Bounds on the addition energy of an open chain of 6 sites in the extended Hubbard model

The six sites have one orbital each, and the five bonds are 1–2–3–4–5–6. The Hamiltonian is H = −t Σ hᵢⱼ + U Σ nᵢ↑nᵢ↓ + V Σ (nᵢ − 1)(nⱼ − 1), where hᵢⱼ = Σσ (c†ᵢσ cⱼσ + h.c.) hops along a bond. Here t = 1, U = 4 and V = 1.5 on the bonds, so energies are in units of t.

E(N) is the lowest energy of this finite lattice model with N electrons and any spin. We bound Δ = E(6) + E(4) − 2E(5).

Bounds are rounded outwards (lower ones down, upper ones up). Differences and percentages come from the printed numbers.

The one-electron levels are ±1.802, ±1.247 and ±0.445, so five free electrons leave an open shell, with one in the orbital at −0.445. Site by site, the frontier orbital is (0.52, 0.23, −0.42, −0.42, 0.23, 0.52) at −0.445. The interaction alone is least for occupations such as 111010, 111110 and 111111, with 4, 5 and 6 electrons.

energy | N = 4 | N = 5 | N = 6 | second difference
free electrons | −6.098 | −6.543 | −6.988 | 0.000
least interaction energy | 0 | 0 | 0 | 0
best determinant found (upper bounds) | −4.384 | −4.356 | −3.359 | 0.969
numerical eigenvector (upper bounds) | −4.861 | −4.840 | −4.021 | 0.798

The numerical eigenvectors have spins 0, 1/2 and 0. To prove Δ > 0, lower bounds on E(4) and E(6) must add up to more than 2×(−4.840) = −9.680. For each N we minimize ⟨H⟩ over moments for which ⟨A†B⟩ is a positive semidefinite matrix and ⟨A†(Σnᵢ − N)⟩ = 0, averaging over the symmetry (1↔6, 2↔5, 3↔4), and verify the dual solution in interval arithmetic. For N = 5 every multiplet has a member with total Sᶻ = ½, so that is fixed too. Rung 0 draws A and B from 1, cᵢσ, nᵢ, nᵢ↑nᵢ↓, cᵢ↑cᵢ↓ and the spins Sᵢ, and each later rung adds a family, all together with adjoints, spin-rotated images and i ↔ j.

rung | added | most moments | seconds | E(4) ≥ | E(5) ≥ | E(6) ≥ | Δ ≥ | Δ ≤
0 | – | 117 | 0.1 | −6.928 | −7.344 | −6.988 | −4.236 | 5.806
1 | nᵢ↓cᵢ↑ on the 6 sites | 165 | 0.1 | −6.369 | −6.365 | −5.286 | −1.975 | 3.848
2 | c†c and cc on all 15 pairs (the D, Q and G conditions) | 615 | 1.3 | −4.943 | −4.993 | −4.098 | 0.639 | 1.104
3 | Sᶻᵢcⱼ↑ + S⁻ᵢcⱼ↓ on the 5 bonds | 695 | 1.5 | −4.943 | −4.993 | −4.089 | 0.648 | 1.104
4 | nᵢcⱼ↑ on the 5 bonds | 835 | 1.8 | −4.924 | −4.958 | −4.080 | 0.676 | 1.034
5 | c†ⱼ↓cᵢ↑cᵢ↓ on the 5 bonds | 1019 | 2.1 | −4.901 | −4.916 | −4.061 | 0.718 | 0.950
6 | Sᶻᵢcₖ↑ + S⁻ᵢcₖ↓ on the 4 pairs i, k two bonds apart | 1195 | 2.8 | −4.894 | −4.904 | −4.056 | 0.730 | 0.926
7 | the spin-½ parts of c†cc, one factor per site, on the 4 connected triples | 1790 | 8.0 | −4.875 | −4.867 | −4.035 | 0.770 | 0.852

Rung 2 is the first to prove Δ > 0. By the last, five electrons are favoured over both 4 and 6 for every chemical potential between −4.840 + 4.875 = 0.035 and −4.035 + 4.840 = 0.805. Rung 5 shows that the determinants' 0.969 is too high. The last brackets on the three energies are 0.014, 0.027 and 0.014 wide, which makes that on Δ 0.082 wide, or 10% of the trial states' |Δ|.

Rung 7 gives these bounds when it is told less about the sector.

rung 7 with | E(4) ≥ | E(5) ≥ | E(6) ≥ | Δ ≥ | Δ ≤
no condition on Sᶻ | −4.875 | −4.893 | −4.035 | 0.770 | 0.904
only ⟨Σnᵢ⟩ = N | −4.876 | −4.895 | −4.035 | 0.769 | 0.908

These are some of the last rung's uncertified moments, with the symmetry-averaged trial states' in brackets.

moment | N = 4 | N = 5 | N = 6
⟨n₁⟩ | 0.474 (0.472) | 0.789 (0.789) | 1.000 (1.000)
⟨n₂⟩ | 0.849 (0.854) | 0.912 (0.917) | 1.000 (1.000)
⟨n₃⟩ | 0.677 (0.674) | 0.799 (0.794) | 1.000 (1.000)
Σ⟨nᵢ↑nᵢ↓⟩ | 0.391 (0.398) | 0.594 (0.605) | 0.804 (0.809)

Around other electron numbers, rung 7 gives:

N | E(N) ≥ | E(N) ≤ | Δ ≥ | trial Δ | Δ ≤
2 | −1.063 | −1.062 | – | – | –
3 | −3.515 | −3.513 | 1.088 | 1.103 | 1.107
4 | −4.875 | −4.861 | 1.340 | 1.369 | 1.397
5 | −4.867 | −4.840 | 0.770 | 0.798 | 0.852
6 | −4.035 | −4.021 | 2.308 | 2.362 | 2.390
7 | −0.867 | −0.840 | 0.770 | 0.798 | 0.852
8 | 3.125 | 3.139 | 1.340 | 1.369 | 1.397
9 | 8.485 | 8.487 | – | – | –